Building the Kantorovich potential of five electrons on 11 sites of a triangular lattice

A finite lattice model has five electrons, at most one per site. Along two unit vectors at 60°, the sites are A (2,0), B (1,1), C (2,1), D (3,1), E (1,2), F (2,2), G (3,2), H (0,3), J (1,3), K (2,3), L (1,4):

   A
  B C D
   E F G
  H J K
     L

The Coulomb pair energy 120/r is rounded to w = 120, 69, 60, 45, 40, 33 at squared distances r² = 1, 3, 4, 7, 9, 13. The mean occupations are ρ = A 0.7, B 0.3, C 0.45, D 0.4, E 0.55, F 0.25, G 0.55, H 0.25, J 0.55, K 0.75, L 0.25. A plan is a mixture of configurations (lists of occupied sites) with these means, and V is the least mean repulsion of any plan. No quantum state with these occupations has less.

The pair energies are
    B   C   D   E   F   G   H   J   K   L
A 120 120  69  69  60  45  45  45  40  33
B     120  60 120  69  45  69  60  45  40
C         120 120 120  69  60  69  60  45
D              69 120 120  45  60  69  45
E                 120  60 120 120  69  60
F                     120  69 120 120  69
G                          45  69 120  60
H                             120  60  69
J                                 120 120
K                                     120

Given any potential u on the sites, call a configuration's repulsion minus its sum of u its net energy. If c is the lowest of the 462 net energies, averaging gives V ≥ c + Σ u_i ρ_i. Start from the Hartree potential Σ_{j≠i} w_ij ρ_j, rounded: u = A 270, B 364, C 411, D 362, E 392, F 487, G 341, H 333, J 389, K 341, L 330. The lowest is BDFHL, with c = 655 − 364 − 362 − 487 − 333 − 330 = −1221, so V ≥ −1221 + 1788.3 = 567.3.

If every lowest configuration has at most k electrons in a set S, but ρ(S) > k, raising u on S by δ gains δ(ρ(S) − k), until a fuller configuration ties. Each step scans many sets for an S with a large gain. It lists the configurations that are lowest, then one that ties with them soonest and its present net energy.
1. S = AEJK has ρ = 2.55 but gets none from BDFHL. ADEFL has 2 there, at 714 − 270 − 362 − 392 − 487 − 330 = −1127, so δ = 94/2 = 47. Now u = (317, 364, 411, 362, 439, 487, 341, 333, 436, 388, 330), c = −1221, V ≥ 687.15.
2. S = CDG has ρ = 1.4 but gets 1 from ADEFL, BDFHL. BCGJL has 2 there, at 697 − 364 − 411 − 341 − 436 − 330 = −1185, so δ = 36. Now u = (317, 364, 447, 398, 439, 487, 377, 333, 436, 388, 330), c = −1257, V ≥ 701.55.
3. S = ACGK has ρ = 2.45 but gets at most 2 from ADEFL, BCGJL, BDFHL. BCGJK has 3 there, at 777 − 364 − 447 − 377 − 436 − 388 = −1235, so δ = 22. Now u = (339, 364, 469, 398, 439, 487, 399, 333, 436, 410, 330), c = −1301, V ≥ 711.45.
4. S = EHK has ρ = 1.55 but gets at most 1 from BCGJK, BCGJL. ADEJK has 2 there, at 730 − 339 − 398 − 439 − 436 − 410 = −1292, so δ = 9. Now u = (339, 364, 469, 398, 448, 487, 399, 342, 436, 419, 330), c = −1310, V ≥ 716.4.
5. S = ABCDHL has ρ = 2.35 but gets 2 from ADEJK, BCGJK. ACEGL has 3 there, at 681 − 339 − 469 − 448 − 399 − 330 = −1304, so δ = 6. Now u = (345, 370, 475, 404, 448, 487, 399, 348, 436, 419, 336), c = −1322, V ≥ 718.5.
6. S = BDEFGH has ρ = 2.3 but gets 2 from ACEGL, ACGHK, ADEJK, BCGJK. AEFGL has 3 there, at 696 − 345 − 448 − 487 − 399 − 336 = −1319, so δ = 3. Now u = (345, 373, 475, 407, 451, 490, 402, 351, 436, 419, 336), c = −1328, V ≥ 719.4.
7. S = ABHJL has ρ = 2.05 but gets 2 from ACEGL, ACGHK, ADEJK, AEFGL, BCGJK, CFGHL. BCGJL has 3 there, at 697 − 373 − 475 − 402 − 436 − 336 = −1325, so δ = 3. Now u = (348, 376, 475, 407, 451, 490, 402, 354, 439, 419, 339), c = −1334, V ≥ 719.55.
8. S = BEH has ρ = 1.1 but gets 1 from ACEGL, ACGHK, ADEJK, AEFGL, BCGJK, BCGJL, CFGHL. BCGHK has 2 there, at 693 − 376 − 475 − 402 − 354 − 419 = −1333, so δ = 1. Now u = (348, 377, 475, 407, 452, 490, 402, 355, 439, 419, 339), c = −1335, V ≥ 719.65.
9. S = ABCDF has ρ = 2.1 but gets 2 from ACEGL, ACGHK, ADEJK, AEFGL, BCGHK, BCGJK, BCGJL, CFGHL. BCDJK has 3 there, at 783 − 377 − 475 − 407 − 439 − 419 = −1334, so δ = 1. Now u = (349, 378, 476, 408, 452, 491, 402, 355, 439, 419, 339), c = −1337, V ≥ 719.75.
10. S = ABFHJ has ρ = 2.05 but gets at most 2 from ACEGL, ACGHK, ADEJK, AEFGL, BCDJK, BCGHK, BCGJK, BCGJL, CFGHL. ACFHK has 3 there, at 754 − 349 − 476 − 491 − 355 − 419 = −1336, so δ = 1. Now u = (350, 379, 476, 408, 452, 492, 402, 356, 440, 419, 339), c = −1339, V ≥ 719.8.

The lowest configurations can now be mixed into ρ, and such a plan attains the bound:
probability | configuration | repulsion | sum of u
0.35 | ADEJK | 69 + 69 + 45 + 40 + 69 + 60 + 69 + 120 + 69 + 120 = 730 | 2069
0.2 | AEFGL | 69 + 60 + 45 + 33 + 120 + 60 + 60 + 120 + 69 + 60 = 696 | 2035
0.1 | ACGHK | 120 + 45 + 45 + 40 + 69 + 60 + 60 + 45 + 120 + 60 = 664 | 2003
0.1 | BCGHK | 120 + 45 + 69 + 45 + 69 + 60 + 60 + 45 + 120 + 60 = 693 | 2032
0.1 | BCGJK | 120 + 45 + 60 + 45 + 69 + 69 + 60 + 69 + 120 + 120 = 777 | 2116
0.05 | ACFHK | 120 + 60 + 45 + 40 + 120 + 60 + 60 + 69 + 120 + 60 = 754 | 2093
0.05 | BCDJK | 120 + 60 + 60 + 45 + 120 + 69 + 60 + 60 + 69 + 120 = 783 | 2122
0.05 | BCGJL | 120 + 45 + 60 + 40 + 69 + 69 + 45 + 69 + 60 + 120 = 697 | 2036
Hence V = 0.35·730 + 0.2·696 + 0.1·664 + 0.1·693 + 0.1·777 + 0.05·754 + 0.05·783 + 0.05·697 = 719.8, which is 174.04 below the mean field, Σ_{i<j} w_ij ρ_i ρ_j ≈ 893.84. Relative to that 174.04, the gap was 88% initially, 10% after step 2, 0.75% after step 5, 0.086% after step 8 and 0.029% after step 9.

An error in the potential leaves the bound valid, at this price:
change | a lowest configuration | change in c | change in Σ u_i ρ_i | loss
u_K + 5 | ACFHK | −5 | 3.75 | 1.25
u_K − 5 | AEFGL | 0 | −3.75 | 3.75
u_E + 5 | ADEJK | −5 | 2.75 | 2.25
u_E − 5 | ACFHK | 0 | −2.75 | 2.75
u_J + 5 | ADEJK | −5 | 2.75 | 2.25
u_J − 5 | ACFHK | 0 | −2.75 | 2.75
u_D + 5 | ADEJK | −5 | 2 | 3
u_D − 5 | ACFHK | 0 | −2 | 2